A particle in a floor plan of 15 rectangles

· A · · ·
· B C D ·
E F G H I
J K L M ·
· N O · ·

The columns are 3, 3, 1, 1 and 2 wide, and the rows, from the top, 4, 1, 2, 1 and 2 high. Bound the lowest eigenvalue λ of the continuum −∇² in the lettered region, with ψ = 0 on its walls. How is the kinetic energy shared between the directions?

Bounds, including the ranges in percent, are rounded outwards (lower ones down, upper ones up). Gaps and those ranges come from the printed bounds.

Enlarging the region lowers λ, so the enclosing 10×10 box gives λ ≥ π²(1/100 + 1/100) ≥ 0.1973. Rounding it into a disc of the same area 53 also lowers it (Faber–Krahn), so λ ≥ 2.4048²π/53 ≥ 0.3427. Along a wall-to-wall chord of length ℓ, the kinetic energy is at least π²/ℓ² per unit probability. Summed over the axis-parallel chords through a point, 1/ℓ² is 1/100 + 1/100 = 1/50 in F; 1/100 + 1/64 = 41/1600 in K; 1/100 + 1/36 = 17/450 in G; 1/64 + 1/36 = 25/576 in L; 1/100 + 1/25 = 1/20 in B; 1/36 + 1/25 = 61/900 in C; and no less in A, D, E, H, I, J, M, N and O. So λ ≥ π²/50 ≥ 0.1973.

The inscribed 4×6 rectangle BCFGKLNO gives λ ≤ 13π²/144 ≤ 0.8911. A better trial state mixes the normalized ground states of four rectangles, each extended by zero: u₁ on BCFGKLNO (4×6, level 0.8911), u₂ on BCDFGHKLM (5×4, level 1.012), u₃ on ABFKN (3×10, level 1.196) and u₄ on EFGHJKLM (8×3, level 1.251). Where they overlap, (∫uᵢuⱼ, ∫∇uᵢ·∇uⱼ) is (0.753, 0.504) for u₁u₂; (0.652, 0.468) for u₁u₃; (0.642, 0.276) for u₁u₄; (0.540, 0.267) for u₂u₃; (0.679, 0.525) for u₂u₄; (0.450, 0.114) for u₃u₄. These are rounded to the safe side, and ψ = 5u₁ + 2u₂ + 2u₃ + 3u₄ has ∫ψ² ≥ 107.228 and ∫|∇ψ|² ≤ 79.8925, so λ ≤ 0.7451.

Hersch's method gives each shared edge its own number p, and adds p∫ψ² over that edge to the energy on one side and −p∫ψ² on the other, which changes nothing in total. Each rectangle then separates into intervals with these Robin coefficients at their ends (∞ at walls), and λ is at least the lowest rectangle's level. The table gives each interval's two coefficients and its ground state, with rounded constants and coordinates measured within the rectangle, and adds up the exact levels, each rounded down.

rectangle | x ends: ground state | y ends: ground state | level ≥
A | (∞, ∞): sin(πx/3) | (−0.76, ∞): sinh(0.756(4−y)) | 1.096 − 0.573 = 0.523
B | (∞, 0.79): sin(0.786x) | (−0.49, 0.76): sinh(0.307(1−y) + 0.43) | 0.618 − 0.094 = 0.524
C | (−0.79, 0.67): cosh(0.822(1−x) + 1.1) | (−0.56, ∞): sin(1.10(1−y)) | −0.676 + 1.209 = 0.533
D | (−0.67, ∞): sin(0.963(1−x)) | (−1.13, ∞): sinh(0.633(1−y)) | 0.927 − 0.401 = 0.526
E | (∞, −0.72): sinh(0.699x) | (0.49, ∞): sin(1.01(2−y)) | −0.488 + 1.022 = 0.534
F | (0.72, 0.27): cos(0.491x − 0.97) | (0.18, 0.49): cos(0.534y − 0.33) | 0.241 + 0.285 = 0.526
G | (−0.27, 0.65): sin(0.426(1−x) + 0.58) | (0.27, 0.56): cos(0.592y − 0.43) | 0.181 + 0.350 = 0.531
H | (−0.65, 1.4): sinh(0.358(1−x) + 0.26) | (0.65, 1.13): cos(0.812y − 0.68) | −0.129 + 0.658 = 0.529
I | (−1.4, ∞): sinh(1.39(2−x)) | (∞, ∞): sin(πy/2) | −1.930 + 2.467 = 0.537
J | (∞, −0.93): sinh(0.923x) | (∞, −0.49): sin(1.18y) | −0.852 + 1.382 = 0.530
K | (0.93, 0.37): sin(0.545x + 0.53) | (0.53, −0.18): cos(0.477y − 0.84) | 0.297 + 0.227 = 0.524
L | (−0.37, 1.14): sin(0.525(1−x) + 0.43) | (0.78, −0.27): sin(0.505y + 0.57) | 0.276 + 0.255 = 0.531
M | (−1.14, ∞): sinh(0.657(1−x)) | (∞, −0.65): sin(0.990y) | −0.432 + 0.979 = 0.547
N | (∞, 0.64): sin(0.757x) | (∞, −0.53): sinh(0.213y) | 0.573 − 0.046 = 0.527
O | (−0.64, ∞): sin(1.00(1−x)) | (∞, −0.78): sinh(0.686y) | 1.005 − 0.471 = 0.534

Hence λ ≥ 0.523, set by A. Subdividing tightens this. Each row below uses the optimal p on its grid for the lower bound, and Rayleigh–Ritz with piecewise biquadratic functions for the upper one. Graded parts grow as 1:3:5:… from both ends.

parts per side | numbers p | functions | lower | upper | gap/upper | time
1 | 20 | 41 | 0.527 | 0.587 | 10% | 7 ms
2 equal | 100 | 201 | 0.542 | 0.578 | 6.2% | 20 ms
4 equal | 440 | 881 | 0.556 | 0.574 | 3.1% | 40 ms
8 equal | 1840 | 3681 | 0.5644 | 0.5723 | 1.4% | 0.1 s
8 graded | 1840 | 3681 | 0.5678 | 0.5716 | 0.66% | 0.1 s
16 graded | 7520 | 15041 | 0.5703 | 0.5715 | 0.21% | 0.9 s

The certificate's 0.523 closes 79% of the gap between Faber–Krahn's 0.3427 and the upper bound 0.5715.

Let T be the ground state's kinetic energy along the x axis. Multiplying that term by t is the same as dividing lengths along the axis by √t, and the new level is at most 0.5715 + (t − 1)T.

t | lower | upper | hence
0.25 | 0.28014 | 0.28090 | T ≤ 0.389
0.64 | 0.4530 | 0.4544 | T ≤ 0.330
0.81 | 0.5112 | 0.5129 | T ≤ 0.318
1.21 | 0.6281 | 0.6302 | T ≥ 0.269
1.44 | 0.6868 | 0.6891 | T ≥ 0.262
4 | 1.1675 | 1.1713 | T ≥ 0.198

With 0.5703 ≤ λ ≤ 0.5715, T is 47% to 56% of λ along x (the best trial state has 51.3%).